Cutting a C₂₂H₁₂ hydrocarbon with two pentagons and four hexagons into fragments: lower bounds in the Hubbard model

The molecule is C₂₂H₁₂, with the SMILES C1=CC2=CC3=C4C5=C(C=CC5=CC=C4C2=C1)C1=CC=CC=C13. Its 22 carbons, numbered in that order, have one π orbital each, and the 27 bonds are 1–2–…–16, 17–18–19–20–21–22, 1–16, 3–15, 5–22, 6–14, 7–11, 8–17 and 17–22. The Hamiltonian is H = −t Σ hᵢⱼ + U Σ nᵢ↑nᵢ↓, where hᵢⱼ = Σσ (c†ᵢσ cⱼσ + h.c.) hops along a bond. Here t = 1 and U = 4, so energies are in units of t.

We bound E₀, the lowest energy of this finite lattice model with 22 π electrons, using interacting pieces of at most six atoms.

Bounds are rounded outwards (lower ones down, upper ones up), unless marked “about”. Gaps and percentages come from the printed numbers.

From above, the best determinant found, which breaks spin symmetry with |n↑ − n↓| up to 0.84, gives −11.690 and a matrix-product state of bond dimension 300 gives E₀ ≤ −14.472, with a hopping energy of −24.8. For a lower bound, put xᵢ = nᵢ − 1 and qᵢ = xᵢ²/2. Since Σxᵢ = 0, the on-site terms equal 4Σqᵢ, and any multiple μΣxᵢ can be subtracted. If H is cut into pieces, E₀ is at least the sum of their lowest eigenvalues, each taken over all electron numbers N and spins S (Anderson's bound).

Start with the bonds. Each term is shared equally among those of the 27 pieces that contain it. Here μ = 0. Like pieces share a row.

piece | how many | N, S | energy ≥
−h₁₂ + 2(q₁ + q₂) | 7 | 2, 0 | −1.2361
−h₂₃ + 2q₂ + (4/3)q₃ | 10 | 2, 0 | −1.3334
−h₃,₁₅ + (4/3)(q₃ + q₁₅) | 10 | 2, 0 | −1.4416

So E₀ ≥ −7×1.2361 − 10×1.3334 − 10×1.4416 = −36.4027. The pieces' ground states disagree: ⟨q₃⟩ is 0.154 in {2, 3} but 0.171 in {3, 15} (the trial state has 0.122). Moving a little of a term to the piece where it contributes the higher energy raises the sum.

The next table tunes the shares, then adds a free-electron piece that spans the whole graph (its minimum is −Σ|one-electron levels|), and then lets overlapping pieces trade terms Sᵢ·Sⱼ, xᵢxⱼ and longer hops that cancel in the sum. Each entry has its own tuned μ.

pieces | how many | atoms in each | equal | tuned | free piece | trades | gap/hopping energy | seconds
bonds | 27 | 2 | −36.41 | −36.31 | −26.12 | −26.12 | 47% | 6.0
stars (an atom and its neighbours) | 22 | 3–4 | −21.27 | −18.45 | −18.45 | −18.33 | 16% | 11
connected triples | 42 | 3 | −23.99 | −21.97 | −21.05 | −20.84 | 26% | 20
pentagons and hexagons | 6 | 5–6 | −19.26 | −18.96 | −18.63 | −18.46 | 16% | 18
bonds with all their neighbours | 27 | 4–6 | −20.81 | −17.58 | −17.58 | −16.37 | 7.7% | 180

For the bonds with all their neighbours, the three steps remove 51%, 0% and 19% of the equal shares' gap. The stars end above the pentagons and hexagons, although the latter have up to six atoms. Without the free piece, the tuned bonds do worse than simply dropping U, which gives about −30.82.

Here is a whole certificate on the pentagons and hexagons, with the shares from the column “free piece” rounded. Here μ = −0.1. A piece's slack is its mean in the trial state less its bound.

piece | copies | N, S | energy ≥ | slack
−(h₁₂ + h₁,₁₆) − 0.9(h₂₃ + h₁₅,₁₆) − 0.7h₃,₁₅ + 4(q₁ + q₂ + q₁₆) + 2.3(q₃ + q₁₅) + 0.1(x₁ + x₂ + x₃ + x₁₆) | 1 | 5, 1/2 | −2.534 | 0.342
−0.9h₃₄ − 0.2h₃,₁₅ − 0.8h₄₅ − 0.1h₅₆ − 0.3h₆,₁₄ − 0.6h₁₄,₁₅ + 1.7(q₃ + q₁₅) + 4q₄ + 1.2q₅ + 2.3q₁₄ + 0.1(x₄ + x₅ + x₁₄ + x₁₅) | 1 | 6, 0 | −2.033 | 0.710
−0.7h₅₆ − 0.6(h₅,₂₂ + h₆₇) − 0.3h₇₈ − 0.5h₈,₁₇ − 0.4h₁₇,₂₂ + 2.8q₅ + 2.7q₆ + 1.8q₇ + 1.6q₈ + 2.3q₁₇ + 2q₂₂ + 0.1x₇ | 1 | 6, 0 | −1.870 | 0.833
−0.3h₆₇ − 0.4(h₆,₁₄ + h₇,₁₁) − 0.9h₁₁,₁₂ − h₁₂,₁₃ − 0.7h₁₃,₁₄ + 1.3q₆ + 1.5q₇ + 1.8q₁₁ + 4(q₁₂ + q₁₃) + 1.7q₁₄ + 0.1(x₆ + x₇ + x₁₂ + x₁₃) | 1 | 6, 0 | −2.341 | 0.458
−0.6h₇₈ − 0.5h₇,₁₁ − 0.8h₈₉ − h₉,₁₀ − 0.9h₁₀,₁₁ + 0.7q₇ + 2.4q₈ + 4(q₉ + q₁₀) + 2.2q₁₁ − 0.1x₇ + 0.1(x₈ + x₉ + x₁₀ + x₁₁) | 1 | 5, 1/2 | −2.273 | 0.451
−0.7h₁₇,₁₈ − 0.3h₁₇,₂₂ − (h₁₈,₁₉ + h₁₉,₂₀ + h₂₀,₂₁) − 0.8h₂₁,₂₂ + 1.7q₁₇ + 4(q₁₈ + q₁₉ + q₂₀ + q₂₁) + 2q₂₂ + 0.1(x₁₇ + x₁₈ + x₁₉ + x₂₀ + x₂₁ + x₂₂) | 1 | 6, 0 | −2.920 | 0.338
−0.1(h₂₃ + h₃₄ + h₃,₁₅ + h₆₇ + h₇₈ + h₇,₁₁ + h₁₀,₁₁ + h₁₁,₁₂ + h₁₅,₁₆) − 0.2(h₄₅ + h₅₆ + h₈₉ + h₂₁,₂₂) − 0.4(h₅,₂₂ + h₁₄,₁₅) − 0.3(h₆,₁₄ + h₁₃,₁₄ + h₁₇,₁₈ + h₁₇,₂₂) − 0.5h₈,₁₇ | 1 | free | −4.842 | 1.208

So E₀ ≥ −2.534 − 2.033 − 1.870 − 2.341 − 2.273 − 2.920 − 4.842 = −18.813. The slacks add up to 4.340, which is this certificate's gap up to rounding, and 28% of that lies in the free piece. The best entry in the table of all the cuts gives −16.37 ≤ E₀ ≤ −14.472.